Temple and Lehmann bounds for a Cornell potential with a softened coupling for charmonium in the p wave

In the continuum in three dimensions, H = −0.625∇² + V(r), in GeV and GeV⁻¹, for two quarks of mass 1.6, with V(r) = −0.6(1 − e^(−4r))/r + 0.16r. Bound the lowest level E with ℓ = 1, using N-term polynomials in r times r² e^(−0.8r) or in r² times r² e^(−0.125r²) as reduced radial functions. Errors are relative to the kinetic energy.

Bounds are rounded outwards (lower ones down, upper ones up), and Temple's parameter ρ is rounded down. Errors and the gap come from the printed numbers.

Temple's bound, E ≥ ⟨H⟩ − σ²/(ρ − ⟨H⟩) with σ² = ⟨H²⟩ − ⟨H⟩², follows from (H − E)(H − ρ) ≥ 0. It needs a ρ above ⟨H⟩ and no higher than the rest of this sector's spectrum. Interval arithmetic shows V + 1.25/r² ≥ 1.5918 + 0.0182784/sinh²(0.16r) − 1.596 sech²(0.16r). That Pöschl–Teller potential, a constant plus 0.625[α²s(s − 1)/sinh²(αr) − α²b(b + 1) sech²(αr)] with α = 0.16, s = 1.68 and b = 9.5, adds 0.625[−α²(b − s − 2n)²] to that constant for n nodes. It therefore has its second level at 1.5918 + 0.625[−(0.16·5.82)²] ≈ 1.0498, so take ρ = 1.04. For reference, node counting gives 0.63867356 < E < 0.63867357, with a kinetic energy near 0.361. The tables give the N-term Ritz upper bound, that state's variance and Temple bound, and Lehmann's lower bound. Brackets give errors from the middle of the node count's interval.

For u = r² e^(−0.8r), Hu/u = 1.4/r − 0.4 + 0.16r + 0.6e^(−4r)/r. ⟨1/r⟩ = 2/5 = 0.4, ⟨r⟩ = 25/8 = 3.125 and ⟨e^(−4r)/r⟩ = 32/12005 ≈ 0.00266556, so ⟨H⟩ ≈ 0.661599. The square is 1.96/r² − 1.12/r + 0.608 − 0.128r + 0.0256r² + 1.68e^(−4r)/r² − 0.48e^(−4r)/r + 0.192e^(−4r) + 0.36e^(−8r)/r², so ⟨H²⟩ ≈ 0.4181333 − 0.4480000 + 0.6080000 − 0.4000000 + 0.3000000 + 0.0083592 − 0.0012795 + 0.0003656 + 0.0003556 ≈ 0.48593 and σ² ≈ 0.04822. Temple subtracts 0.04822/0.3784 ≈ 0.1274.
With u normalized and ru added, the matrices of 1, H and H² are S ≈ [[1, 3.125], [3.125, 11.7188]], H ≈ [[0.661599, 2.02614], [2.02614, 8.51664]] and G ≈ [[0.485934, 1.28797], [1.28797, 6.6654]]. From the unrounded entries, Ritz's equation is λ² − 1.84646λ + 0.783029 ≈ 0. Lehmann's bound, the best Temple bound in the span, is the root below ρ of det(G − ρH − λ(H − ρS)), here λ² − 3.98813λ + 2.09672 ≈ 0.
N | Ritz | its σ² | its Temple bound | Lehmann
1 | 0.662 (6.5%) | 0.0482 | 0.534 (29%) | 0.534 (29%)
2 | 0.660 (5.9%) | 0.0358 | 0.565 (20%) | 0.623 (4.3%)
3 | 0.64095 (0.63%) | 0.002455 | 0.6347 (1.1%) | 0.6369 (0.49%)
4 | 0.63920 (0.15%) | 0.00250 | 0.6329 (1.6%) | 0.6369 (0.49%)
6 | 0.6387131 (0.011%) | 0.0000897 | 0.63848 (0.054%) | 0.63853 (0.040%)
8 | 0.6386822 (0.0024%) | 0.0000882 | 0.63846 (0.059%) | 0.638600 (0.020%)
At N = 8 (0.2 s), the Ritz state's innermost 1% of probability carries 80% of σ², and its outermost 1% carries 8%. The node count's ρ = 1.068 would take Lehmann's bound to 0.638662 (0.0032%).

For u = r² e^(−0.125r²), Hu/u = −0.6/r + 0.78125 + 0.16r − 0.0390625r² + 0.6e^(−4r)/r. ⟨1/r⟩ = 2/(3√π) ≈ 0.376126, ⟨r⟩ = 16/(3√π) ≈ 3.00901, ⟨r²⟩ = 10 and ⟨e^(−4r)/r⟩ ≈ 0.000840591, so ⟨H⟩ ≈ 0.646895. The square is 0.36/r² − 0.9375/r + 0.4183515625 + 0.296875r − 0.03543515625r² − 0.0125r³ + 0.00152587890625r⁴ − 0.72e^(−4r)/r² + 0.9375e^(−4r)/r + 0.192e^(−4r) − 0.046875r e^(−4r) + 0.36e^(−8r)/r², so ⟨H²⟩ ≈ 0.06000000 − 0.35261849 + 0.41835156 + 0.89330017 − 0.35435156 − 0.45135167 + 0.21362305 − 0.00089585 + 0.00078805 + 0.00014222 − 0.00003746 + 0.00006319 ≈ 0.4270132 and σ² ≈ 0.008540. Temple subtracts 0.008540/0.3931 ≈ 0.02172.
Adding r²u gives S ≈ [[1, 10], [10, 140]], H ≈ [[0.646895, 6.31612], [6.31612, 106.71]] and G ≈ [[0.427013, 4.00967], [4.00967, 89.5093]]. From the unrounded entries, Ritz's equation is λ² − 1.77383λ + 0.728425 ≈ 0. Lehmann's is λ² − 2.08938λ + 0.915404 ≈ 0.
N | Ritz | its σ² | its Temple bound | Lehmann
1 | 0.6469 (2.3%) | 0.00854 | 0.625 (3.8%) | 0.625 (3.8%)
2 | 0.6457 (1.9%) | 0.00818 | 0.624 (4.1%) | 0.625 (3.8%)
3 | 0.63955 (0.24%) | 0.00246 | 0.6334 (1.5%) | 0.6343 (1.2%)
4 | 0.63943 (0.21%) | 0.00221 | 0.6339 (1.3%) | 0.6344 (1.2%)
6 | 0.63890 (0.063%) | 0.00105 | 0.6362 (0.69%) | 0.6365 (0.60%)
8 | 0.638769 (0.026%) | 0.000614 | 0.6372 (0.41%) | 0.6373 (0.38%)
At N = 8 (3.1 s), the Ritz state's innermost 1% of probability carries 65% of σ², and its outermost 1% carries 4%.

With ρ = 1.04, the tables give at best 0.638600 ≤ E ≤ 0.6386822, a gap of 0.023%.